From density inequalities to an energy bound: Ca¹⁴⁺

Ca¹⁴⁺ (carbon-like calcium) has 6 electrons and a fixed nucleus, with H = Σᵢ(−½∇ᵢ² − 20/rᵢ) + W (continuum, nonrelativistic, atomic units), where W sums 1/rᵢⱼ over 15 pairs. A state with density ρ has kinetic energy T ≥ K∫ρ^(5/3) with K = 2.235 (Lieb–Thirring, with Frank, Hundertmark, Jex and Nam's constant), and ⟨W⟩ ≥ D(ρ) − C∫ρ^(4/3) with C = 1.68 (Lieb–Oxford), where D is the Hartree energy. Use them to bound Ca¹⁴⁺'s lowest energy E.

Bounds are rounded outwards (lower ones down, upper ones up). Gaps and percentages come from the printed numbers.

The Hartree–Fock determinant 1s² 2s² 2p² ³P gives E ≤ −537.8. It has T = 537.9 against K∫ρ^(5/3) = 368.0, and a repulsion 20.7 below its Hartree energy against the allowance C∫ρ^(4/3) = 41.2 (ρ spherically averaged). So Lieb–Thirring gives away 169.9, or 32% of T, and Lieb–Oxford 20.5.

Without W, Lieb–Thirring gives E ≥ −1.471 × 20² × 6^(1/3) ≥ −1070, where the exact shells give −20²(2/2 + 4/8) ≥ −600.0. To keep W, use D(ρ) ≥ ∫Vρ − D(σ), which drops D(ρ − σ) ≥ 0. Here σ is a sum of Gaussians of charges q and radii a, with the potential V = Σq erf(r/a)/r. Then E ≥ 6μ − D(σ) + ∫min[Kρ^(5/3) − Cρ^(4/3) − (20/r − V + μ)ρ], minimized over ρ at each point. With (q, a) = (0.06, 0.0041), (0.35, 0.019), (1.47, 0.058), (4.17, 0.16) and μ = −38, E ≥ −1005. That is still 405 below the bare shells.

Instead, apply Lieb–Thirring only to a share ε of T, just to tame the concave term, and keep the rest exact. As f(ρ) = εKρ^(5/3) − Cρ^(4/3) ≥ −C²ρ/(4εK), that costs about εT + 6C²/(4εK) = 537.9ε + 1.89/ε, which suggests ε ≈ 0.059. The full bound is best at ε = 0.057, which leaves 6 electrons in h = −0.4715∇² − 20/r + V − C²/(0.228K), a shift of about 5.54. Then (q, a) = (0.39, 0.029), (1.41, 0.063), (4.18, 0.26) gives D(σ) ≤ 82.33 (the unrounded sum of self-energies near 2.09, 12.6, 26.8 and cross terms near 8.95, 7.03, 24.9) and, per electron, the lower bounds 1s² −175.33, 2s² −38.34, 2p² −36.18, so E ≥ −499.70 − 82.33 ≥ −582.1.

A better line under f is a tangent to its convex envelope g, taken at the local value of σ: f(ρ) ≥ g(σ) + g′(σ)(ρ − σ). For ε = 0.074, g = f above ρ = (C/(2εK))³ = 131, where the determinant has about 1.6 electrons. Now h = −0.463∇² − 20/r + V + g′(σ), with (q, a) = (0.24, 0.025), (1.46, 0.058), (4.25, 0.25). The tables give its terms at a few radii (adding V's parts as rounded), and then its filled levels beside the unscreened ones.

r | σ | V | g′(σ)
0.05 | 737 | 4.8 + 22.7 + 18.9 = 46.4 | 2.26
0.1 | 110 | 2.4 + 14.4 + 18.2 = 35.0 | −4.27
0.2 | 25.8 | 1.2 + 7.3 + 15.8 = 24.3 | −4.27
0.5 | 0.895 | 0.5 + 2.9 + 8.5 = 11.9 | −4.27
1 | under 0.001 | 0.24 + 1.46 + 4.25 = 5.95 | −4.27

subshell | electrons | −20²/(1.852n²) | determinant's orbital energy | level ≥
1s | 2 | −216 | −172 | −171.11
2s | 2 | −54.0 | −34.3 | −37.19
2p | 2 | −54.0 | −32.9 | −35.45

With D(σ) ≤ 82.53 (the unrounded sum of self-energies near 0.919, 14.7, 28.8 and cross terms near 6.26, 4.58, 27.3) and ∫[σg′(σ) − g(σ)] ≤ 7.86, E ≥ −487.50 − 82.53 − 7.86 ≥ −577.9. Other shares, with σ refitted, give:

ε | constant shift: E ≥ | tangent: E ≥ | gain
0.02 | −622.8 | −622.8 | none
0.04 | −586.4 | −585.9 | 0.5
0.1 | −594.0 | −579.7 | 14.3
0.3 | −745.6 | −619.1 | 126.5

Evaluating each step in the determinant splits the gap (uncertified):

step | constant, ε = 0.057 | tangent, ε = 0.074
Lieb–Oxford | 20.5 | 20.5
Lieb–Thirring on εT | 9.7 | 12.6
replacing f by a line | 13.0 | 6.1
D(ρ − σ) | 0.1 | 0.1
the rest (orbital relaxation, mesh and rounding) | 1.0 | 0.8

The pointwise, constant and tangent bounds miss the determinant by 87%, 8.2% and 7.5% of its energy. In the last, Lieb–Oxford causes 51% of the gap. The bound −577.9 closes 36% of the bare shells' gap. Onsager's smearing, which needs no share of T, gives the best bound, E ≥ −553.0. The pointwise, constant and tangent bounds took 0.5, 1 and 2 seconds, but the constant one started from the σ of Onsager's bound, which took 1.